Stability against breakup of charges (−1, +5, −1, −1, −2) of masses (3, 1, 1, 1, 1)

Five point charges move in continuous three-dimensional space, with H = Σ pᵢ²/2mᵢ + Σᵢ<ⱼ qᵢqⱼ/rᵢⱼ and ħ = 1. Particles 1 to 5 have charges −1, +5, −1, −1, −2 and masses 3, 1, 1, 1, 1. E is the bottom of the spectrum, at zero total momentum, with identical particles symmetric in space. Labels such as 12 name groups of particles. Is there a bound state, and by how much?

All bounds are rounded outwards (lower ones down, upper ones up). Percentages come from the printed numbers and, except the first trial function's, are rounded down.

By the HVZ theorem the continuum starts at the lowest breakup into two fragments. A trial energy proves binding only against lower bounds on those. A fragment with no attraction counts as 0, and a pair with attraction −g/r and ν = 1/mᵢ + 1/mⱼ has −g²/(2ν). Triples are bounded below by a verified local energy (Barta) or by their pairs, and quadruples by a splitting into triples. Upper bounds come from Gaussians or from their own breakups. Rounded outwards:
12: g = 5, ν = 4/3, energy −9.375
23, 24: g = 5, ν = 2, energy −6.25
25: g = 10, ν = 2, energy −25
123, 124: [−14.788, −14.760], at least 57% below its pair 12
125: [−30.753, −30.686], at least 22% below its pair 25
234: [−11.507, −11.437], at least 82% below its pair 23
235, 245: [−28.191, −28.127], at least 12% below its pair 25
1234: [−18.947, −18.657]
1235, 1245: [−32.927, −32.535]
2345: [−30.381, −30.118]

The breakups, up to symmetry, are:
fragments | their charges | energy
1235 + 4 | +1, −1 | [−32.927, −32.535]
125 + 34 | +2, −2 | [−30.753, −30.686]
2345 + 1 | +1, −1 | [−30.381, −30.118]
235 + 14 | +2, −2 | [−28.191, −28.127]
134 + 25 | −3, +3 | −25
1234 + 5 | +2, −2 | [−18.947, −18.657]
123 + 45 | +3, −3 | [−14.788, −14.760]
234 + 15 | +3, −3 | [−11.507, −11.437]
345 + 12 | −4, +4 | −9.375
135 + 24 | −4, +4 | −6.25
1345 + 2 | −5, +5 | 0
The lowest is 1235 + 4. If the lowest breakup has oppositely charged fragments, their 1/r tail binds them. Here every breakup is of that type. So the system is bound whatever a trial function gives.

A first trial function is exp(−Σ aᵢⱼrᵢⱼ²), with a₁₂ = 2.0, a₂₃ = a₂₄ = 0.26, a₂₅ = 6.7 and the rest zero. Its kinetic energy is (3/2)Σaν ≈ (3/2)(2.0 × 4/3 + 2 × 0.26 × 2 + 6.7 × 2) ≈ 25.7. Each ⟨1/r⟩ is √(8/(πΩ)), where Ω is the pair's resistance in a network of conductances aᵢⱼ: Ω₁₂ = 0.5000, Ω₁₃ = Ω₁₄ = 4.346, Ω₁₅ = 0.6493, Ω₂₃ = Ω₂₄ = 3.846, Ω₂₅ = 0.1493, Ω₃₄ = 7.692, Ω₃₅ = Ω₄₅ = 3.995. The potential energy is −5 × 2.257 + 2 × 0.7655 + 2 × 1.980 − 10 × 0.8137 − 10 × 4.130 + 0.5754 + 4 × 0.7984 ≈ −51.5. The total, about −25.8, is 22% short of −32.927.

Sums of such Gaussians, symmetrized and with every aᵢⱼ locally optimized as a random search adds terms, under a growing cap on their widths, give in ball arithmetic the upper bounds U. Margins are relative, and rounded down.
Gaussians | U | margin below −32.927 | below −32.535 (no proof) | seconds
1 | −27.7 | −15.9% | −14.9% | 0.02
4 | −32.0 | −2.82% | −1.65% | 0.09
12 | −33.1 | 0.525% | 1.73% | 0.5
35 | −33.340 | 1.25% | 2.47% | 1.6
100 | −33.382 | 1.38% | 2.60% | 4.9
300 | −33.388 | 1.40% | 2.62% | 26

U first passes −32.927 with 12 Gaussians. The system is bound, by at least 0.461. A separate splitting of H into triples gives E ≥ −34.29, so the binding energy is at most 1.76.

In the last trial state (⟨1/r⟩ is rounded so as to raise the energy, and ⟨r⟩ is uncertified):
pairs | qᵢqⱼ | ⟨1/r⟩ | ⟨r⟩ | ⟨r⟩ of the pair alone
12 | −5 | 3.4902 | 0.434 | 0.400
13, 14 | +1 | 1.3423 | 1.08 | –
15 | +2 | 2.7207 | 0.495 | –
23, 24 | −5 | 1.5448 | 1.04 | 0.600
25 | −10 | 4.8472 | 0.312 | 0.300
34 | +1 | 0.90555 | 1.50 | –
35, 45 | +2 | 1.3910 | 1.07 | –